Charge transfer with four strictly correlated electrons on 9 sites of a simple cubic lattice

A finite lattice model has four electrons, at most one per site. The sites are A (1,1,0), B (1,1,1), C (0,1,2), D (1,0,3), E (3,0,0), F (4,0,0), G (3,0,1), H (3,1,1), J (4,1,1). The softened Coulomb pair energy 120/√(r² + 1) is rounded to w = 85, 69, 60, 54, 49, 45, 40, 38, 36, 35, 32, 31, 28, 28, 26 at squared distances r² = 1, 2, 3, 4, 5, 6, 8, 9, 10, 11, 13, 14, 17, 18, 21. For 0 ≤ x ≤ 0.8 the mean occupations are ρ = A 0.4, B 0.4, C 0.4, D 0.5, E 0.6, F 0.9 − x, G 0.8 − x, H x, J x. A plan is a mixture of configurations (lists of occupied sites) with these means, and V(x) is the least mean repulsion of any plan.

The pair energies are
   B  C  D  E  F  G  H  J
A 85 49 36 49 36 45 49 36
B    69 49 45 35 49 54 38
C       60 31 26 35 36 28
D          32 28 40 38 31
E             85 85 69 60
F                69 60 69
G                   85 69
H                      85

Lower bounds. For a potential u on the sites, let c be the least of repulsion minus summed u over the 126 configurations. Averaging over a plan gives V(x) ≥ c + Σ u_i ρ_i(x), a line of slope u_H + u_J − u_F − u_G. Each u below is optimal at the stated x, and a configuration that attains c is in brackets.
1. At x = 0, u = (27, 43, 6, 0, 98, 68, 94, 70, 45) has c = 260 − 195 = 65 (ACFG) and Σuρ = 225.6 − 47x, so V ≥ 290.6 − 47x.
2. At x = 0.8, u = (36, 50, 8, 0, 62, 36, 75, 96, 64) has c = 262 − 183 = 79 (ACGJ) and Σuρ = 167.2 + 49x, so V ≥ 246.2 + 49x.
3. Lines 1 and 2 cross at x ≈ 0.46, where u = (36, 47, 9, 0, 87, 61, 91, 87, 58) has c = 253 − 190 = 63 (ACEJ) and Σuρ = 216.7 − 7x, so V ≥ 279.7 − 7x.
4. Lines 1 and 3 cross at x ≈ 0.27, where u = (31, 47, 6, 0, 91, 61, 91, 78, 46) has c = 260 − 189 = 71 (ACFG) and Σuρ = 215.9 − 28x, so V ≥ 286.9 − 28x.
5. Lines 2 and 3 cross at x ≈ 0.60, where u = (36, 50, 9, 0, 79, 53, 91, 95, 63) has c = 256 − 193 = 63 (ACFH) and Σuρ = 205.9 + 14x, so V ≥ 268.9 + 14x.
6. Lines 1 and 4 cross at x ≈ 0.19, where u = (28, 44, 6, 0, 95, 65, 91, 71, 46) has c = 260 − 190 = 70 (ACFG) and Σuρ = 219.5 − 39x, so V ≥ 289.5 − 39x.
7. Lines 3 and 4 cross at x ≈ 0.34, where u = (33, 47, 6, 0, 87, 61, 91, 84, 52) has c = 260 − 191 = 69 (ACFG) and Σuρ = 214.3 − 16x, so V ≥ 283.3 − 16x.
8. Lines 3 and 5 cross at x ≈ 0.51, where u = (36, 47, 9, 0, 82, 56, 91, 92, 63) has c = 253 − 190 = 63 (ACEJ) and Σuρ = 209.2 + 8x, so V ≥ 272.2 + 8x.
9. Lines 2 and 5 cross at x ≈ 0.65, where u = (37, 51, 9, 0, 79, 53, 91, 96, 64) has c = 256 − 195 = 61 (ACFH) and Σuρ = 206.7 + 16x, so V ≥ 267.7 + 16x.
10. Lines 1 and 6 cross at x ≈ 0.14, where u = (28, 44, 6, 0, 98, 68, 94, 71, 46) has c = 260 − 196 = 64 (ACFG) and Σuρ = 226.4 − 45x, so V ≥ 290.4 − 45x.
11. Lines 4 and 6 cross at x ≈ 0.24, where u = (31, 47, 6, 0, 95, 65, 91, 74, 46) has c = 260 − 193 = 67 (ACFG) and Σuρ = 221.9 − 36x, so V ≥ 288.9 − 36x.
12. Lines 2 and 9 cross at x ≈ 0.65, where u = (37, 51, 9, 0, 63, 37, 75, 96, 64) has c = 256 − 179 = 77 (ACFH) and Σuρ = 169.9 + 48x, so V ≥ 246.9 + 48x.

Upper bounds. At both ends, and wherever the highest line changes, a plan attains it:
x = 0: 0.2 ACFG + 0.2 ADFG + 0.2 BDEF + 0.2 CEFG + 0.1 BDEG + 0.1 BEFG costs 0.2·260 + 0.2·254 + 0.2·274 + 0.2·331 + 0.1·300 + 0.1·368 = 290.6.
Lines 1 and 10, x = 0.2/2 = 0.1: 0.2 ACFG + 0.2 ADFG + 0.2 BDEF + 0.1 BDEG + 0.1 BEFG + 0.1 CEFH + 0.1 CEGJ costs 0.2·260 + 0.2·254 + 0.2·274 + 0.1·300 + 0.1·368 + 0.1·307 + 0.1·308 = 285.9.
Lines 10 and 6, x = 0.9/6 = 0.15: 0.2 ACFG + 0.2 ADFG + 0.2 BDEF + 0.15 CEFH + 0.1 BDEG + 0.1 BEGJ + 0.05 CEGJ costs 0.2·260 + 0.2·254 + 0.2·274 + 0.15·307 + 0.1·300 + 0.1·346 + 0.05·308 = 283.65.
Lines 6 and 11, x = 0.6/3 = 0.2: 0.2 ACFG + 0.2 ADFG + 0.2 CEFH + 0.1 BDEF + 0.1 BDEG + 0.1 BDEJ + 0.1 BEGJ costs 0.2·260 + 0.2·254 + 0.2·307 + 0.1·274 + 0.1·300 + 0.1·255 + 0.1·346 = 281.7.
Lines 11 and 4, x = 2/8 = 0.25: 0.2 ACFG + 0.2 ADFG + 0.2 BDEJ + 0.2 CEFH + 0.1 BDEG + 0.05 BEFH + 0.05 BEGJ costs 0.2·260 + 0.2·254 + 0.2·255 + 0.2·307 + 0.1·300 + 0.05·348 + 0.05·346 = 279.9.
Lines 4 and 7, x = 3.6/12 = 0.3: 0.2 ACFG + 0.2 ADFG + 0.2 BDEJ + 0.2 CEFH + 0.1 BDEH + 0.1 BEGJ costs 0.2·260 + 0.2·254 + 0.2·255 + 0.2·307 + 0.1·287 + 0.1·346 = 278.5.
Lines 7 and 3, x = 3.6/9 = 0.4: 0.3 BDEJ + 0.2 ACFG + 0.1 ADEH + 0.1 ADFH + 0.1 BEGJ + 0.1 CEFH + 0.1 CFGH costs 0.3·255 + 0.2·260 + 0.1·273 + 0.1·247 + 0.1·346 + 0.1·307 + 0.1·311 = 276.9.
Lines 3 and 8, x = 7.5/15 = 0.5: 0.3 BDEJ + 0.2 ACFH + 0.2 CFGH + 0.1 ADEH + 0.1 ADEJ + 0.1 BEGJ costs 0.3·255 + 0.2·256 + 0.2·311 + 0.1·273 + 0.1·244 + 0.1·346 = 276.2.
Lines 8 and 5, x = 3.3/6 = 0.55: 0.3 BDEJ + 0.15 ACFH + 0.1 ADEH + 0.1 ADFH + 0.1 BEGJ + 0.1 CEHJ + 0.1 CFGH + 0.05 ACGJ costs 0.3·255 + 0.15·256 + 0.1·273 + 0.1·247 + 0.1·346 + 0.1·309 + 0.1·311 + 0.05·262 = 276.6.
Lines 5 and 9, x = 1.2/2 = 0.6: 0.2 ADFH + 0.2 BDEJ + 0.2 CEHJ + 0.1 ACFH + 0.1 ACGJ + 0.1 BDEH + 0.1 BEGJ costs 0.2·247 + 0.2·255 + 0.2·309 + 0.1·256 + 0.1·262 + 0.1·287 + 0.1·346 = 277.3.
Lines 9 and 12, x = 20.8/32 = 0.65: 0.2 ADFH + 0.2 BDEJ + 0.2 CEHJ + 0.15 ACGJ + 0.1 BDEH + 0.1 BEHJ + 0.05 ACFH costs 0.2·247 + 0.2·255 + 0.2·309 + 0.15·262 + 0.1·287 + 0.1·351 + 0.05·256 = 278.1.
Lines 12 and 2, x = 0.7: 0.2 ADFH + 0.2 BDEJ + 0.2 CEHJ + 0.1 ACGJ + 0.1 ACHJ + 0.1 BDEH + 0.1 BEHJ costs 0.2·247 + 0.2·255 + 0.2·309 + 0.1·262 + 0.1·283 + 0.1·287 + 0.1·351 = 280.5.
x = 0.8: 0.2 ACHJ + 0.2 BDEJ + 0.2 CEHJ + 0.1 ADFH + 0.1 ADHJ + 0.1 BDEH + 0.1 BEHJ costs 0.2·283 + 0.2·255 + 0.2·309 + 0.1·247 + 0.1·275 + 0.1·287 + 0.1·351 = 285.4.
Mixing neighbouring plans attains it in between, so V is exact throughout. Its greatest sag below its end-to-end chord is 11.15, and relative to that the largest gap was 68% with 2 lines, 16% with 3 or 4, 4.6% with 5 or 6, 1.9% with 7, 0.98% with 8 to 10 and 0.43% with 11.

At a kink two potentials are optimal, so their difference stops a combination of counts n from fluctuating:
x | slope | in every optimal plan
0.1 | −47 → −45 | n(ABHJ) = 1
0.15 | −45 → −39 | n(EFG) = 2
0.2 | −39 → −36 | n(ABH) = 1
0.25 | −36 → −28 | n(H) − n(EF) = −1
0.3 | −28 → −16 | 3n(HJ) + n(A) − 2n(E) = 1, and also n(AHJ) = 1
0.4 | −16 → −7 | 2n(J) + n(ACH) = 2
0.5 | −7 → 8 | n(HJ) − n(EF) = 0
0.55 | 8 → 14 | n(BH) − n(EF) = 0
0.6 | 14 → 16 | n(ABHJ) = 2
0.65 | 16 → 48 | n(EFG) = 1
0.7 | 48 → 49 | n(DGHJ) = 2
For any bias b between 16 and 48, V(x) − bx is least at x = 0.65.